Rydberg blockade on a 12-site patch of the honeycomb lattice, at detuning Δ = 1

12 atoms sit on a triangular grid of spacing 1 (dots are empty):
 .   1   .   .
   .   2   3
 .   4   .   5
   .   6   7
 8   9   .  10
   .  11  12
A radius of 1.9 blockades 31 pairs. No such pair may be doubly excited. In units of half the Rabi frequency, H = −Σ σˣᵢ − Δk on the allowed configurations, where k counts excited atoms and Δ = 1. Bound the lowest energy E₀.

Bounds, including those on Hψ/ψ, ⟨k⟩ and the cliques' levels, are rounded outwards (lower ones down, upper ones up). Widths come from the printed bounds.

Keeping the blockade only inside the cliques {1,2,3,4}, {5,6,7,10}, {8,9,11}, {12} enlarges the space, which can only lower the energy. Each clique is then a superatom whose drive grows as √size, with lowest level −(1 + √(1 + 4×4))/2 > −2.562, −(1 + √(1 + 4×3))/2 > −2.303 and −(1 + √(1 + 4×1))/2 > −1.619, so E₀ ≥ −2×2.562 − 2.303 − 1.619 = −9.046.

Off-diagonal elements are ≤ 0, so E₀ ≥ min Hψ/ψ for any ψ > 0 (Barta). The N(k) configurations with k excitations leave at most F(k) atoms free to be excited. Take ψ = 0.77ᵏ. Then Hψ/ψ (last column) is lowest for an excited set that leaves the most free:
k | N | such a set | its free atoms | F | −k/0.77 − k − 0.77F ≥
0 | 1 | {} | {1…12} | 12 | −9.24
1 | 12 | {1} | {5…12} | 8 | −8.46
2 | 35 | {8,12} | {1…5} | 5 | −8.45
3 | 25 | {5,8,12} | {1,4} | 2 | −8.44
4 | 2 | {1,5,8,12} | {} | 0 | −9.2
So this ψ gives E₀ ≥ −9.24. From above, ψ = 0.75ᵏ weights the rows by N×0.5625ᵏ ≈ 1, 6.75, 11.1, 4.45, 0.200. The unrounded weights give ⟨k⟩ ≥ 1.833, so E₀ ≤ −(1 + 2/0.75)⟨k⟩ ≤ −6.72.

Now let ψ be any function of k. Barta gives E₀ ≥ −8.56 if every ratio r(k) = ψ(k+1)/ψ(k) has F(k)r(k) ≤ 8.56 − k − k/r(k−1). Rounding each down:
  r(0) = 8.56/12 → 0.713
  r(1) = (8.56 − 1 − 1/0.713)/8 → 0.769
  r(2) = (8.56 − 2 − 2/0.769)/5 → 0.791
  r(3) = (8.56 − 3 − 3/0.791)/2 → 0.883
and finally 8.56 − 4 − 4/0.883 ≈ 0.030 ≥ 0. This is a tridiagonal eigenproblem with squared off-diagonals (k+1)F(k) = 12, 16, 15, 8. Rayleigh's upper bound replaces F(k) by its mean (k+1)N(k+1)/N(k), giving 12, 2²×35/12 ≈ 11.7, 3²×25/35 ≈ 6.43, 4²×2/25 ≈ 1.28.

Or each excited atom brings its own factor:
atoms | neighbours | factor | true occupation ≈
1 | 1: {2,3,4} | 0.72 | 0.32
8 | 8: {6,9,11} | 1.01 | 0.58
12 | 12: {7,9,10,11} | 1.08 | 0.50
2 | 2: {1,3,4,5,6} | 0.61 | 0.05
3 | 3: {1,2,4,5,7} | 0.61 | 0.04
5 | 5: {2,3,6,7,10} | 1.01 | 0.45
10 | 10: {5,6,7,11,12} | 0.55 | 0.06
11 | 11: {6,8,9,10,12} | 0.55 | 0.03
4 | 4: {1,2,3,6,7,9} | 0.72 | 0.21
9 | 9: {4,6,7,8,11,12} | 0.55 | 0.03
7 | 7: {3,4,5,6,9,10,12} | 0.55 | 0.03
6 | 6: {2,4,5,7…11} | 0.37 | 0.02
Of the 75 configurations, none is worse than the first of these three:
  none excited, all free: −2×0.72 − 2×0.61 − 2×1.01 − 0.37 − 4×0.55 − 1.08 ≥ −8.330
  {4,5,8,12} excited, none free: −4 − 1/0.72 − 2/1.01 − 1/1.08 ≥ −8.296
  {1,5,8,12} excited, none free: −4 − 1/0.72 − 2/1.01 − 1/1.08 ≥ −8.296
So E₀ ≥ −8.330, against −9.24 with one factor.

Barta's and Rayleigh's bounds, each optimized separately, with parameters counted after symmetry and widths relative to the 3.1864 that driving provably gains below −4:
  ψ(k), from the two tridiagonal eigenvalues (4 parameters): [−8.5531, −6.8055], 55%
  a factor per excited atom (12 parameters): [−8.3022, −7.1453], 36%
  × a function of k (15 parameters): [−7.7641, −7.1630], 19%
  × a factor per free atom (25 parameters): [−7.3008, −7.1825], 3.7%
  × pair factors at distance 2 in the blockade graph (46 parameters): [−7.2157, −7.1855], 0.95%
  eigenvector (all 75 configurations): [−7.1865, −7.1864]

Elsewhere ψ(k) gives [−2.50, −2.33] at Δ = −4, [−6.42, −5.24] at Δ = 0, [−11.27, −9.15] at Δ = 2 and [−80.40, −80.06] at Δ = 20. For large Δ the ends approach −4Δ − 8/Δ and −4Δ − 1.28/Δ.